The curvature of the energy in N for the spin-1/2 XXZ model on a graph of seven sites and nine bonds

The bonds ⟨ij⟩ are 1–2, 1–3, 1–4, 1–5, 2–6, 3–6, 4–6, 5–6, 6–7. H = Σ J [SᵢˣSⱼˣ + SᵢʸSⱼʸ + Δ SᵢᶻSⱼᶻ], in the sector whose total Sᶻ is N below its maximum. With E(N) the lowest eigenvalue, is G = E(N + 1) + E(N − 1) − 2E(N) positive?
  (a) N = 2; J = 4; Δ = −1/2
  (b) N = 2; J = 4; Δ = −2

Bounds are rounded outwards (lower ones down, upper ones up). Percentages come from the rounded numbers as printed.

(a) Take N = 1. Turn sites 1 and 6 by π about z, which reverses the sign of the transverse terms (Marshall). No off-diagonal element is positive, so by Perron–Frobenius some ground state is nonnegative and has every symmetry. Up to the site permutations (2 3 4 5) and (2 3), the amplitudes (with their weights) are ψ₁ on ↓↑↑↑↑↑↑ (1), ψ₂ on ↑↓↑↑↑↑↑ (4), ψ₃ on ↑↑↑↑↑↓↑ (1), ψ₄ on ↑↑↑↑↑↑↓ (1). The weight w counts the configurations that share an amplitude. H is symmetric for the squared norm Σ wψ², and ⟨H⟩ = Σ wψ(Hψ)/Σ wψ². On the amplitudes, H acts as
  (Hψ)₁ = −(1/2)ψ₁ − 8ψ₂
  (Hψ)₂ = −2ψ₁ − (5/2)ψ₂ − 2ψ₃
  (Hψ)₃ = −8ψ₂ + (1/2)ψ₃ − 2ψ₄
  (Hψ)₄ = −2ψ₃ − (7/2)ψ₄
For any positive ψ, the lowest level is a weighted average of the entry-by-entry ratios Hψ/ψ, as the overlap of ψ with that nonnegative ground state shows. So the least ratio is a lower bound (Barta), while ⟨H⟩ is an upper bound. ψ = (37, 31, 37, 20) gives Hψ = (−533/2, −451/2, −539/2, −144), with ratios of about −7.20, −7.27, −7.28, −7.2. The least gives E(1) ≥ −539/74 ≥ −7.2838, and ⟨H⟩ = (−19721/2 − 27962 − 19943/2 − 2880)/(1369 + 3844 + 1369 + 400) ≤ −7.2578.

Take N = 2. The amplitudes (with their weights) are ψ₁ on ↓↓↑↑↑↑↑ (4), ψ₂ on ↓↑↑↑↑↓↑ (1), ψ₃ on ↓↑↑↑↑↑↓ (1), ψ₄ on ↑↓↓↑↑↑↑ (6), ψ₅ on ↑↓↑↑↑↓↑ (4), ψ₆ on ↑↓↑↑↑↑↓ (4), ψ₇ on ↑↑↑↑↑↓↓ (1). Now
  (Hψ)₁ = −(1/2)ψ₁ − 2ψ₂ − 6ψ₄
  (Hψ)₂ = −8ψ₁ + (9/2)ψ₂ − 2ψ₃ − 8ψ₅
  (Hψ)₃ = −2ψ₂ + (1/2)ψ₃ − 8ψ₆
  (Hψ)₄ = −4ψ₁ − (1/2)ψ₄ − 4ψ₅
  (Hψ)₅ = −2ψ₂ − 6ψ₄ + (1/2)ψ₅ − 2ψ₆
  (Hψ)₆ = −2ψ₃ − 2ψ₅ − (3/2)ψ₆ − 2ψ₇
  (Hψ)₇ = −8ψ₆ − (1/2)ψ₇
ψ = (26, 35, 23, 25, 27, 18, 17) gives Hψ = (−233, −625/2, −405/2, −449/2, −485/2, −161, −305/2), with ratios of about −8.96, −8.93, −8.80, −8.98, −8.98, −8.94, −8.97. The least gives E(2) ≥ −485/54 ≥ −8.9815, and ⟨H⟩ = (−24232 − 21875/2 − 9315/2 − 33675 − 26190 − 11592 − 5185/2)/(2704 + 1225 + 529 + 3750 + 2916 + 1296 + 289) ≤ −8.9603.

Take N = 3. The amplitudes (with their weights) are ψ₁ on ↓↓↓↑↑↑↑ (6), ψ₂ on ↓↓↑↑↑↓↑ (4), ψ₃ on ↓↓↑↑↑↑↓ (4), ψ₄ on ↓↑↑↑↑↓↓ (1), ψ₅ on ↑↓↓↓↑↑↑ (4), ψ₆ on ↑↓↓↑↑↓↑ (6), ψ₇ on ↑↓↓↑↑↑↓ (6), ψ₈ on ↑↓↑↑↑↓↓ (4). Now
  (Hψ)₁ = −(1/2)ψ₁ − 4ψ₂ − 4ψ₅
  (Hψ)₂ = −6ψ₁ + (5/2)ψ₂ − 2ψ₃ − 6ψ₆
  (Hψ)₃ = −2ψ₂ + (1/2)ψ₃ − 2ψ₄ − 6ψ₇
  (Hψ)₄ = −8ψ₃ + (7/2)ψ₄ − 8ψ₈
  (Hψ)₅ = −6ψ₁ + (3/2)ψ₅ − 6ψ₆
  (Hψ)₆ = −4ψ₂ − 4ψ₅ + (1/2)ψ₆ − 2ψ₇
  (Hψ)₇ = −4ψ₃ − 2ψ₆ + (1/2)ψ₇ − 4ψ₈
  (Hψ)₈ = −2ψ₄ − 6ψ₇ − (1/2)ψ₈
ψ = (31, 37, 32, 37, 35, 34, 30, 28) gives Hψ = (−607/2, −723/2, −312, −701/2, −675/2, −331, −293, −268), with ratios of about −9.79, −9.77, −9.75, −9.47, −9.64, −9.74, −9.77, −9.57. The least gives E(3) ≥ −607/62 ≥ −9.7904, and ⟨H⟩ = (−56451 − 53502 − 39936 − 25937/2 − 47250 − 67524 − 52740 − 30016)/(5766 + 5476 + 4096 + 1369 + 4900 + 6936 + 5400 + 3136) ≤ −9.7194.

Hence G ≥ −9.7904 − 7.2838 − 2·(−8.9603) = 0.8464 and G ≤ −9.7194 − 7.2578 − 2·(−8.9815) = 0.9858, a range of 15% of the uncertified numerical value 0.943. So G > 0, and at any chemical potential μ strictly between −1.6765 and −0.8301, E − μN is lower at N = 2 than at 1 or 3.

(b) Take N = 1. Up to the site permutations (2 3 4 5) and (2 3), the amplitudes (with their weights) are ψ₁ on ↓↑↑↑↑↑↑ (1), ψ₂ on ↑↓↑↑↑↑↑ (4), ψ₃ on ↑↑↑↑↑↓↑ (1), ψ₄ on ↑↑↑↑↑↑↓ (1). Now
  (Hψ)₁ = −2ψ₁ − 8ψ₂
  (Hψ)₂ = −2ψ₁ − 10ψ₂ − 2ψ₃
  (Hψ)₃ = −8ψ₂ + 2ψ₃ − 2ψ₄
  (Hψ)₄ = −2ψ₃ − 14ψ₄
ψ = (2, 3, 4, 20) gives Hψ = (−28, −42, −56, −288), with ratios −14, −14, −14, −14.4. The least gives E(1) ≥ −72/5 = −14.4, and ⟨H⟩ = (−56 − 504 − 224 − 5760)/(4 + 36 + 16 + 400) = −818/57 ≤ −14.3508.

Take N = 2. The amplitudes (with their weights) are ψ₁ on ↓↓↑↑↑↑↑ (4), ψ₂ on ↓↑↑↑↑↓↑ (1), ψ₃ on ↓↑↑↑↑↑↓ (1), ψ₄ on ↑↓↓↑↑↑↑ (6), ψ₅ on ↑↓↑↑↑↓↑ (4), ψ₆ on ↑↓↑↑↑↑↓ (4), ψ₇ on ↑↑↑↑↑↓↓ (1). Now
  (Hψ)₁ = −2ψ₁ − 2ψ₂ − 6ψ₄
  (Hψ)₂ = −8ψ₁ + 18ψ₂ − 2ψ₃ − 8ψ₅
  (Hψ)₃ = −2ψ₂ + 2ψ₃ − 8ψ₆
  (Hψ)₄ = −4ψ₁ − 2ψ₄ − 4ψ₅
  (Hψ)₅ = −2ψ₂ − 6ψ₄ + 2ψ₅ − 2ψ₆
  (Hψ)₆ = −2ψ₃ − 2ψ₅ − 6ψ₆ − 2ψ₇
  (Hψ)₇ = −8ψ₆ − 2ψ₇
ψ = (11, 9, 24, 12, 13, 34, 34) gives Hψ = (−112, −78, −242, −120, −132, −346, −340), with ratios of about −10.18, −8.67, −10.08, −10, −10.15, −10.18, −10. The least gives E(2) ≥ −112/11 ≥ −10.1819, and ⟨H⟩ = (−4928 − 702 − 5808 − 8640 − 6864 − 47056 − 11560)/(484 + 81 + 576 + 864 + 676 + 4624 + 1156) ≤ −10.1120.

Take N = 3. The amplitudes (with their weights) are ψ₁ on ↓↓↓↑↑↑↑ (6), ψ₂ on ↓↓↑↑↑↓↑ (4), ψ₃ on ↓↓↑↑↑↑↓ (4), ψ₄ on ↓↑↑↑↑↓↓ (1), ψ₅ on ↑↓↓↓↑↑↑ (4), ψ₆ on ↑↓↓↑↑↓↑ (6), ψ₇ on ↑↓↓↑↑↑↓ (6), ψ₈ on ↑↓↑↑↑↓↓ (4). Now
  (Hψ)₁ = −2ψ₁ − 4ψ₂ − 4ψ₅
  (Hψ)₂ = −6ψ₁ + 10ψ₂ − 2ψ₃ − 6ψ₆
  (Hψ)₃ = −2ψ₂ + 2ψ₃ − 2ψ₄ − 6ψ₇
  (Hψ)₄ = −8ψ₃ + 14ψ₄ − 8ψ₈
  (Hψ)₅ = −6ψ₁ + 6ψ₅ − 6ψ₆
  (Hψ)₆ = −4ψ₂ − 4ψ₅ + 2ψ₆ − 2ψ₇
  (Hψ)₇ = −4ψ₃ − 2ψ₆ + 2ψ₇ − 4ψ₈
  (Hψ)₈ = −2ψ₄ − 6ψ₇ − 2ψ₈
ψ = (26, 19, 25, 22, 20, 21, 28, 35) gives Hψ = (−208, −142, −200, −172, −162, −170, −226, −282), with ratios of about −8, −7.47, −8, −7.82, −8.1, −8.10, −8.07, −8.06. The least gives E(3) ≥ −81/10 = −8.1, and ⟨H⟩ = (−32448 − 10792 − 20000 − 3784 − 12960 − 21420 − 37968 − 39480)/(4056 + 1444 + 2500 + 484 + 1600 + 2646 + 4704 + 4900) ≤ −8.0080.

Hence G ≥ −8.1 − 14.4 − 2·(−10.112) = −2.276 and G ≤ −8.008 − 14.3508 − 2·(−10.1819) = −1.995, a range of 13% of the numerical value −2.142. So G < 0, and N = 2 minimizes E − μN at no chemical potential μ.